²⁸Na in the d5/2–s1/2–d3/2 shell model with a Gaussian force

²⁸Na is modelled as three protons and nine neutrons outside an inert ¹⁶O core, in the finite basis of the orbits 0d5/2, 1s1/2 and 0d3/2 at ε = 0, 0.9 and 5.1 MeV. They interact only through the force v exp(−r₁₂²/(0.8 b)²), for oscillator orbitals of length b, with v = −40, −40, 8 and 8 MeV in triplet-even, singlet-even, triplet-odd and singlet-odd states. Bound the ground-state energy E, the lowest of 6,116 levels.

Bounds are rounded outwards (lower ones down, upper ones up). Gaps come from the printed numbers, and each set of other percentages is rounded to sum to 100%, counting any unlisted rest.

Diagonal elements of the interaction V, in MeV:
d5/2–d5/2, J = 0…5: −2.22, −1.17, −0.57, −0.91, −0.28, −1.87
d5/2–s1/2, J = 2, 3: −0.59, −1.74 (T = 0) and −0.97, 0.17 (T = 1)
d5/2–d3/2, J = 1…4: −2.88, −1.48, −0.77, −1.87 (T = 0) and 0.29, −0.18, 0.12, −1.47 (T = 1)
s1/2–s1/2, J = 0, 1: −2.06, −2.06
s1/2–d3/2, J = 1, 2: −1.74, −0.97 (T = 0) and 0.17, −0.59 (T = 1)
d3/2–d3/2, J = 0…3: −1.38, −1.04, −0.32, −1.54
Between J = 0 pairs in d5/2, s1/2, d3/2, V ≈ [−2.22, −0.76, −2.05; −0.76, −2.06, −0.62; −2.05, −0.62, −1.38].

Average over all determinants of protons (d5/2)³, neutrons (d5/2)⁶ (s1/2)² (d3/2)¹. Pair counts times means of the unrounded V, isospin 0 then 1, are 10.5·(−1.44815) + 25.5·(−0.50392) for d5/2–d5/2, 3·(−1.25872) + 15·(−0.30466) for d5/2–s1/2, 1.5·(−1.59331) + 7.5·(−0.51614) for d5/2–d3/2, 1·(−2.05803) for s1/2–s1/2 and 2·(−0.30466) for s1/2–d3/2. With Σε = 6.9, this centroid gives E ≤ −38.42.

H is the sum over 66 pairs of V + (ε₁ + ε₂)/11, whose lowest eigenvalues, with their (J, T), are at least −4.017 (0, 1), −3.994 (1, 0), −2.460 (3, 0) and −2.298 (2, 1). So E ≥ 66·(−4.017) ≥ −265.13. By Yang's bound one pair state holds at most 12·14/(2·24) = 7/2 pairs, so filling the multiplets gives E ≥ (21/2)·(−4.017) + (21/2)·(−3.994) + (49/2)·(−2.460) + (41/2)·(−2.298) ≥ −191.50.

Minimizing ⟨H⟩ over two-body density matrices that obey necessary conditions gives a lower bound. Coupled to good angular momentum, the matrix has 63 entries, with ⟨T²⟩ ≥ 12. D, Q and G require ⟨O†O⟩ ≥ 0 for O = aa, a†a† and a†a, and T1 and T2 require ⟨O†O + OO†⟩ ≥ 0 for a†a†a† and a†a†a, in blocks labelled by the rank and isospin of O. Where a row's optimum clearly violates a block not yet imposed, one is named. The last row gives up isospin averaging, to fix exactly Z = 3 valence protons.
conditions | blocks, largest size | E ≥ | gap | violated eigenvalue | time
D | 10, 5 | −265.07 | 5524% | G(1, 0): −5.7 | 20 ms
DQ | 20, 5 | −262.72 | 5466% | G(1, 0): −5.0 | 30 ms
DG | 22, 8 | −56.90 | 359% | Q(3, 0): −0.23 | 50 ms
DQG | 32, 8 | −54.43 | 297% | T2(3/2, 1/2): −0.26 | 60 ms
+T1 | 45, 22 | −52.04 | 238% | T2(3/2, 1/2): −0.11 | 0.1 s
+T2 | 60, 66 | −48.81 | 158% | – | 0.9 s
+sharp Z | 64, 130 | −45.31 | 71% | – | 18 s
From above, Hartree–Fock (0.2 s) gives −40.87 and diagonalization (6,116 states, 0.6 s) gives −42.45. So −45.31 ≤ E ≤ −42.45 MeV, with the lower bound from the +sharp Z row, whose own certificate isn't printed. Gaps to that upper bound are shares of 4.03 MeV, the trial state's gain below the centroid.

In the trial state, the DQG certificate's squares make up its gap of 11.98 MeV (G 87%, Q 9%, D 4%). Of its 12 G blocks, these matter most. Listed, from unrounded values, are the lowest eigenvalue at the DQ optimum, the MeV lost if the block is dropped, its squares' value in the trial state, and the main transitions in its leading square.
block | eigenvalue | loss | value | transitions
(1, 0) | −5.00 | 31 | 1.28 | 56% d3/2→d5/2, 16% d5/2→d5/2, 13% s1/2→s1/2
(3, 0) | −5.00 | 5.6 | 1.74 | 30% d3/2→d5/2, 25% d5/2→d5/2, 19% d5/2→s1/2
(1, 1) | −1.33 | 4.7 | 4.70 | 45% d3/2→d5/2, 19% d5/2→d5/2, 15% d5/2→d3/2
(2, 0) | −5.00 | 3.2 | 0.79 | 57% d3/2→d5/2, 22% d3/2→s1/2, 6% d5/2→s1/2
(2, 1) | −1.33 | 1.3 | 1.83 | 27% s1/2→d5/2, 23% d3/2→s1/2, 15% d3/2→d5/2

The orbits' occupations (uncertified), and the number of pairs in the fullest J = 0 isotriplet, with I the total spin:
optimum | d5/2 | s1/2 | d3/2 | pairs | ⟨I²⟩
DQ | 6.00 | 2.00 | 4.00 | 63.59 | −685.2
DQG | 6.98 | 2.33 | 2.69 | 1.80 | 0.02
+T1 | 7.36 | 2.41 | 2.23 | 2.63 | 0.1
+T2 | 8.07 | 2.43 | 1.51 | 2.28 | 1.4
Hartree–Fock | 8.33 | 2.49 | 1.18 | 1.58 | 14.8
diagonalization | 8.25 | 2.40 | 1.36 | 1.82 | 2.0

The lowest level of each of these spins, with the same H, has these two lower bounds and upper bound:
I | DQG | +T2, proton number fixed exactly | E ≤
0 | −54.42 | −45.31 | −40.47
1 | −54.32 | −45.18 | −42.45
2 | −54.10 | −44.91 | −42.33
3 | −53.76 | −44.46 | −42.22
4 | −53.30 | −43.77 | −42.24
5 | −52.73 | −42.79 | −40.80
6 | −52.04 | −41.53 | −40.41
These figures can't order I = 0, 2, 3, 4 or 5 against I = 1. Above the I = 1 level, I = 6 lies at 0.92 to 4.77 MeV.